A wire network of eight cells at flux 1/3 per square

· · · 1 ·
2 3 4 5 6
3 3 3 7 ·
3 3 8 · ·
3 3 · · ·

Equal digits mark the unit squares of one cell, and thin wires follow the cells' outlines. With f = 1/3 flux quanta per square, bound the lowest eigenvalue λ of (−i d/ds − a)², where a is the vector potential along a wire and junctions are Kirchhoff. In a superconductor, λ sets the Little–Parks shift of Tc.

Bounds are rounded outwards (lower ones down, upper ones up). Percentages come from the printed bounds.

From the picture's lower left corner, the junctions are at A(1, 4), B(2, 4), C(3, 4), D(4, 4), E(0, 3), F(3, 3), G(4, 3), H(3, 2), I(2, 1). A ring of length P whose flux is δ from an integer costs at least (2πδ/P)². Share out each wire's kinetic energy among rings:

cells enclosed | wires | P | flux | level | share | share×level ≥
2 | AE AE′ | 4 | 1/3 | π²/36 | 1/4 | 0.0685
4 | BC BF CF | 4 | 1/3 | π²/36 | 1/4 | 0.0685
7 | FG FH GH | 4 | 1/3 | π²/36 | 1/4 | 0.0685
8 | HI HI′ | 4 | 1/3 | π²/36 | 1/4 | 0.0685
1, 5 | CD′ CF DG FG | 6 | 2/3 | π²/81 | 1/4 | 0.0304
5, 6 | CD CF DG′ FG | 6 | 2/3 | π²/81 | 1/4 | 0.0304
2, 3, 4 | AB AE′ BC CF EI FH HI′ | 14 | 10/3 | π²/441 | 1/4 | 0.0055
2, 3, 8 | AB AE′ BF EI FH HI | 14 | 10/3 | π²/441 | 1/2 | 0.0111
3, 4, 5, 7 | AB AE BC CD DG EI GH HI′ | 16 | 11/3 | π²/576 | 1/4 | 0.0042

No wire's shares may exceed 1 in all, and each wire collects share×level from every ring through it. The phase θ is for later.

wire | cells beside it | ℓ | θ = 2πf∫x dy | share used | cost per probability
AB | 3 | 1 | 0 | 1 | 0.0055 + 0.0111 + 0.0042 = 0.0208
AE | 2, 3 | 2 | −2π/3 | 1/2 | 0.0685 + 0.0042 = 0.0727
AE′ | 2 | 2 | 0 | 1 | 0.0685 + 0.0055 + 0.0111 = 0.0851
BC | 4 | 1 | 0 | 3/4 | 0.0685 + 0.0055 + 0.0042 = 0.0782
BF | 3, 4 | 2 | −4π/3 | 3/4 | 0.0685 + 0.0111 = 0.0796
CD | 1, 5 | 1 | 0 | 1/2 | 0.0304 + 0.0042 = 0.0346
CD′ | 1 | 3 | −2π/3 | 1/4 | 0.0304
CF | 4, 5 | 1 | −2π | 1 | 0.0685 + 0.0304 + 0.0304 + 0.0055 = 0.1348
DG | 5, 6 | 1 | −8π/3 | 1/2 | 0.0304 + 0.0042 = 0.0346
DG′ | 6 | 3 | −10π/3 | 1/4 | 0.0304
EI | 3 | 6 | 4π/3 | 1 | 0.0055 + 0.0111 + 0.0042 = 0.0208
FG | 5, 7 | 1 | 0 | 3/4 | 0.0685 + 0.0304 + 0.0304 = 0.1293
FH | 3, 7 | 1 | −2π | 1 | 0.0685 + 0.0055 + 0.0111 = 0.0851
GH | 7 | 2 | −8π/3 | 1/2 | 0.0685 + 0.0042 = 0.0727
HI | 8 | 2 | −2π | 3/4 | 0.0685 + 0.0111 = 0.0796
HI′ | 3, 8 | 2 | −4π/3 | 3/4 | 0.0685 + 0.0055 + 0.0042 = 0.0782

The cheapest wire bounds the whole, so λ ≥ 0.0208, set by AB and EI. From above, London's trial state has constant modulus. If its phase winds (0, 0, 3, 0, 1, 0, 0, 0) times around the cells, its loop currents 2πj obey Kirchhoff's equations, with lengths as resistances and winding − flux as the source:

4j₁ − j₅ = −1/3
4j₂ − 2j₃ = −1/3
−2j₂ + 14j₃ − 2j₄ − j₇ − 2j₈ = 3 − 8/3
−2j₃ + 4j₄ − j₅ = −1/3
−j₁ − j₄ + 4j₅ − j₆ − j₇ = 1 − 1/3
−j₅ + 4j₆ = −1/3
−j₃ − j₅ + 4j₇ = −1/3
−2j₃ + 4j₈ = −1/3

Thus j ≈ (−0.0565, −0.0912, −0.0158, −0.0644, 0.1072, −0.0565, −0.0605, −0.0912), and Σj×(right side) ≈ 0.2063. Times 4π², over the total length 31, this gives λ ≤ 0.2628. The windings (0, 0, 4, 0, 1, 0, 0, 0) give the next-lowest value, 0.3432.

Solving on each wire gives an exact count. The levels below k² number Σ⌊kℓ/π⌋ plus the negative pivots of the Hermitian matrix with diagonal Σ cot kℓ and off-diagonals −Σexp(iθ)/sin kℓ.

Here every kℓ is below π, so only the pivots count.

k | pivots, A to I | count
0.3502 | 5.11, 5.00, 7.09, 5.71, 1.11, 7.74, 5.29, 4.84, 0.0024 | 0
0.3503 | 5.11, 5.00, 7.08, 5.71, 1.11, 7.74, 5.29, 4.84, −0.0023 | 1

The count gives 0.122640 ≤ λ ≤ 0.122711. The rings reach 17% of that upper bound, and London's exceeds it by 114%.

The three methods at this and other fields:

flux f | rings' bound, best shares | λ | London's bound | windings
1/16 | 0.0173 | 0.0289 to 0.0290 | 0.0297 | (0, 0, 1, 0, 0, 0, 0, 0)
1/8 | 0.0336 | 0.0558 to 0.0559 | 0.0660 | (0, 0, 1, 0, 0, 0, 0, 0)
3/16 | 0.0427 | 0.0793 to 0.0794 | 0.128 | (0, 0, 2, 0, 0, 0, 0, 0)
1/4 | 0.0485 | 0.103 to 0.104 | 0.238 | (0, 0, 2, 0, 1, 0, 0, 0)
1/3 | 0.0219 | 0.122640 to 0.122711 | 0.263 | (0, 0, 3, 0, 1, 0, 0, 0)
3/8 | 0.0377 | 0.132 to 0.133 | 0.316 | (0, 0, 4, 0, 1, 0, 0, 0)
1/2 | 0.0494 | 0.142 to 0.143 | 0.480 | (0, 0, 5, 0, 1, 0, 0, 0)